Three-index conditions on a few orbitals: HNCHO with its H1–N–C–O dihedral at 30°, (5e, 5o)

The model geometry is C1, with these bond lengths in Å: C–N 1.38; C–O 1.20; N–H1 1.02; C–H2 1.12. Angles: O–C–N 126°, H2–C–N 111°, H1–N–C 113°. Dihedrals: O–C–N–H1 −111°, H2–C–N–H1 74°. From there the two halves turn rigidly about C–N, until the dihedral H1–N–C–O is 30°. H is the Coulomb Hamiltonian of 5 electrons in the 5 natural orbitals of a doublet CASSCF/cc-pVDZ solution, with 9 inner orbitals kept full. This finite model is defined by its integrals in double precision, and its lower bounds say nothing about the continuum.

Orbitals (main atomic weights):
1: σ(C–N); N 2p 52%, C 2p 28%
2: π(C–O); O 2p 55%, C 2p 38%
3: on N; N 2p 83%, O 2p 14%
4: π*(C–N, C–O); C 2p 57%, O 2p 30%
5: σ*(C–N); C 2p 29%, N 2p 28%, C 2s 22%

The determinant Φ with occupations |22100⟩ and unpaired spins up lies at −168.2892 hartree. E is H's lowest doublet eigenvalue, in millihartree (mEh) from there, and −E will be called the correlation energy. On which orbitals must T1 and T2′ be imposed to mend the DQG lower bound?

Energy bounds are rounded outwards (lower ones down, upper ones up). The gaps and percentages that follow come from the printed numbers.

⟨H⟩ is linear in the one- and two-electron density matrices (the moments), so its minimum under conditions that every state obeys is a lower bound, here certified in interval arithmetic. The minimizing moments are called the optimum. With annihilators a, occupations n = a†a and their total N, ⟨B†B⟩ ≥ 0 for any linear combination B of monomials aa (D), a†a† (Q) or a†a (G). For aaa (T1) or a†aa (T2), the three-electron terms cancel in ⟨B†B + BB†⟩ ≥ 0. T2′ is ⟨B†B + CC†⟩ ≥ 0, where C is of type a†aa and B adds single annihilators to it. With S_z = S = 1/2, the sum rules are ⟨X(N↑ − 3)⟩ = ⟨X(N↓ − 2)⟩ = ⟨XS₊⟩ = 0 for X = 1 or a†a.

Full CI (75 doublet functions) gives a state Ψ with the leading weights |22100⟩ 0.939, |20120⟩ 0.024, |21110⟩ 0.019, |02102⟩ 0.0064, |20210⟩ 0.0051, |21020⟩ 0.0020 and occupations 1.981, 1.919, 1.002, 0.079, 0.019. Ψ proves E ≤ −65.5141 and is numerically exact, so a lower bound's gap to that is its own slack. DQG gives E ≥ −67.94 in 0.1 s, a gap of 2.4259 mEh, or 3.7% of the correlation energy.

Restricted to k orbitals, T1 and T2′ are matrices with one row for each operator, or C(2k,3) + 2k C(2k,2) + 2k rows. The DQG optimum, with (uncertified) occupations 1.979, 1.915, 1.003, 0.083, 0.020, violates them by over 10⁻⁵ on 2 of the 10 pairs, 9 of the 10 triples and 5 of the 5 quadruples of orbitals. An eigenvalue is the least value of a condition's mean square over B with coefficients of norm 1. Each line below adds the conditions on one of the most violated sets to DQG, or on all sets of a size at once, as separate matrices.
orbitals | rows | lowest eigenvalue | E ≥ | DQG gap closed
{1,5} | 32 | −0.00018 | −67.93 | 0.4%
{3,4} | 32 | −0.00005 | −67.94 | 0%
{1,3,5} | 116 | −0.0011 | −67.77 | 7.0%
{2,3,4} | 116 | −0.00077 | −67.79 | 6.2%
{1,2,5} | 116 | −0.00067 | −67.82 | 4.9%
{1,2,4,5} | 288 | −0.0029 | −66.808 | 47%
{1,3,4,5} | 288 | −0.0023 | −67.066 | 36%
{1,2,3,5} | 288 | −0.0023 | −67.137 | 33%
{2,3,4,5} | 288 | −0.0016 | −67.403 | 22%
all pairs | 320 | – | −67.93 | 0.4%
all triples | 1160 | – | −67.314 | 26%
all quadruples | 1440 | – | −66.226 | 71%

Now grow the best of those quadruples, 1 [σ(C–N)], 2 [π(C–O)], 4 [π*(C–N, C–O)] and 5 [σ*(C–N)], by adding each time the orbital that exposes the lowest eigenvalue. The DQG optimum violates T1 on the set. Take B₁ = a₅↓a₅↑a₂↓ and B₂ = a₅↓a₄↑a₁↓ (braces are anticommutators).
rounded mean of | Ψ | DQG
{B₁†, B₁} = n₂↓n₅↑n₅↓ + (1−n₂↓)(1−n₅↑)(1−n₅↓) = 1 − n₂↓ − n₅↑ − n₅↓ + n₂↓n₅↑ + n₂↓n₅↓ + n₅↑n₅↓ | 0.0528 | 0.0523
{B₂†, B₂} = n₁↓n₄↑n₅↓ + (1−n₁↓)(1−n₄↑)(1−n₅↓) | 0.0011 | 0.0002
{B₁†, B₂} = [n₅↓ + (1−n₅↓)]a†₂↓a†₅↑a₄↑a₁↓ = a†₂↓a†₅↑a₄↑a₁↓ | 0.0059 | 0.0070
In the last column the cross term's size exceeds the Cauchy–Schwarz limit √(0.0523×0.0002) = 0.0032. For B = B₁ − 5B₂, ⟨B†B + BB†⟩ = 0.0523 + 25×0.0002 − 10×0.0070 = −0.0127, against 0.0213 in Ψ.
The DQG optimum violates T2′ on the set. Take B₁ = a†₂↓a₁↓a₁↑ and B₂ = a†₄↑a₅↑a₁↑.
rounded mean of | Ψ | DQG
{B₁†, B₁} = n₁↑n₁↓(1−n₂↓) + (1−n₁↑)(1−n₁↓)n₂↓ = n₂↓ + n₁↑n₁↓ − n₁↑n₂↓ − n₁↓n₂↓ | 0.0529 | 0.0520
{B₂†, B₂} = n₁↑(1−n₄↑)n₅↑ + (1−n₁↑)n₄↑(1−n₅↑) | 0.0012 | 0.0001
{B₁†, B₂} = [n₁↑ + (1−n₁↑)]a†₁↓a†₄↑a₅↑a₂↓ = a†₁↓a†₄↑a₅↑a₂↓ | 0.0059 | 0.0070
In the last column the cross term's size exceeds the Cauchy–Schwarz limit √(0.0520×0.0001) = 0.0023. For B = B₁ − 5B₂, ⟨B†B + BB†⟩ = 0.0520 + 25×0.0001 − 10×0.0070 = −0.0155, against 0.0239 in Ψ. With 288 rows on {1,2,4,5} (0.3 s), E ≥ −66.808: 47% of the DQG gap is closed.

Orbital 3 [on N] comes last. The previous optimum violates T1 on the enlarged set. Take B₁ = a₃↑a₁↓a₁↑ and B₂ = a₅↑a₃↓a₁↑.
rounded mean of | Ψ | optimum
{B₁†, B₁} = n₁↑n₁↓n₃↑ + (1−n₁↑)(1−n₁↓)(1−n₃↑) = 1 − n₁↑ − n₁↓ − n₃↑ + n₁↑n₁↓ + n₁↑n₃↑ + n₁↓n₃↑ | 0.9738 | 0.9734
{B₂†, B₂} = n₁↑n₃↓n₅↑ + (1−n₁↑)(1−n₃↓)(1−n₅↑) | 0.0010 | 0.0007
{B₁†, B₂} = [n₁↑ + (1−n₁↑)]a†₁↓a†₃↑a₅↑a₃↓ = a†₁↓a†₃↑a₅↑a₃↓ | −0.0275 | −0.0332
In the last column the cross term's size exceeds the Cauchy–Schwarz limit √(0.9734×0.0007) = 0.0261. For B = B₁ + 21B₂, ⟨B†B + BB†⟩ = 0.9734 + 441×0.0007 − 42×0.0332 = −0.1123, against 0.2598 in Ψ.
The previous optimum violates T2′ on the enlarged set. Take B₁ = a†₃↓a₅↑a₃↑, B₂ = a†₄↓a₅↑a₃↑ and B₃ = a†₅↓a₅↑a₁↑.
rounded mean of | Ψ | optimum
{B₁†, B₁} = n₃↑(1−n₃↓)n₅↑ + (1−n₃↑)n₃↓(1−n₅↑) = n₃↓ − n₃↑n₃↓ + n₃↑n₅↑ − n₃↓n₅↑ | 0.01989 | 0.02039
{B₂†, B₂} = n₃↑(1−n₄↓)n₅↑ + (1−n₃↑)n₄↓(1−n₅↑) | 0.00912 | 0.00854
{B₃†, B₃} = n₁↑n₅↑(1−n₅↓) + (1−n₁↑)(1−n₅↑)n₅↓ | 0.00117 | 0.00109
{B₁†, B₂} = −[n₃↑n₅↑ − (1−n₃↑)(1−n₅↑)]a†₄↓a₃↓ = (1 − n₃↑ − n₅↑)a†₄↓a₃↓ | 0.00532 | 0.00563
{B₁†, B₃} = −[n₅↑ + (1−n₅↑)]a†₃↑a†₅↓a₃↓a₁↑ = −a†₃↑a†₅↓a₃↓a₁↑ | 0.00384 | 0.00469
{B₂†, B₃} = −[n₅↑ + (1−n₅↑)]a†₃↑a†₅↓a₄↓a₁↑ = −a†₃↑a†₅↓a₄↓a₁↑ | 0.00019 | −0.00042
For B = B₁ − B₂ − 3B₃, the last column gives ⟨B†B + BB†⟩ = 0.02039 + 0.00854 + 9×0.00109 − 2×0.00563 − 6×0.00469 − 6×0.00042 = −0.00318, against 0.00700 in Ψ. With 580 rows on {1,2,3,4,5} (1.2 s), E ≥ −65.5477: 99% of the DQG gap is closed, and 0.0336 mEh (0.051% of the correlation energy) is left.

Leaving one orbital out loses part of the full gain, from DQG to T1 and T2′ on all orbitals:
orbital | occupation in Ψ | E ≥ | share of the full gain lost
1 [σ(C–N)] | 1.981 | −67.403 | 78%
2 [π(C–O)] | 1.919 | −67.066 | 63%
3 [on N] | 1.002 | −66.808 | 53%
4 [π*(C–N, C–O)] | 0.079 | −67.137 | 66%
5 [σ*(C–N)] | 0.019 | −67.469 | 80%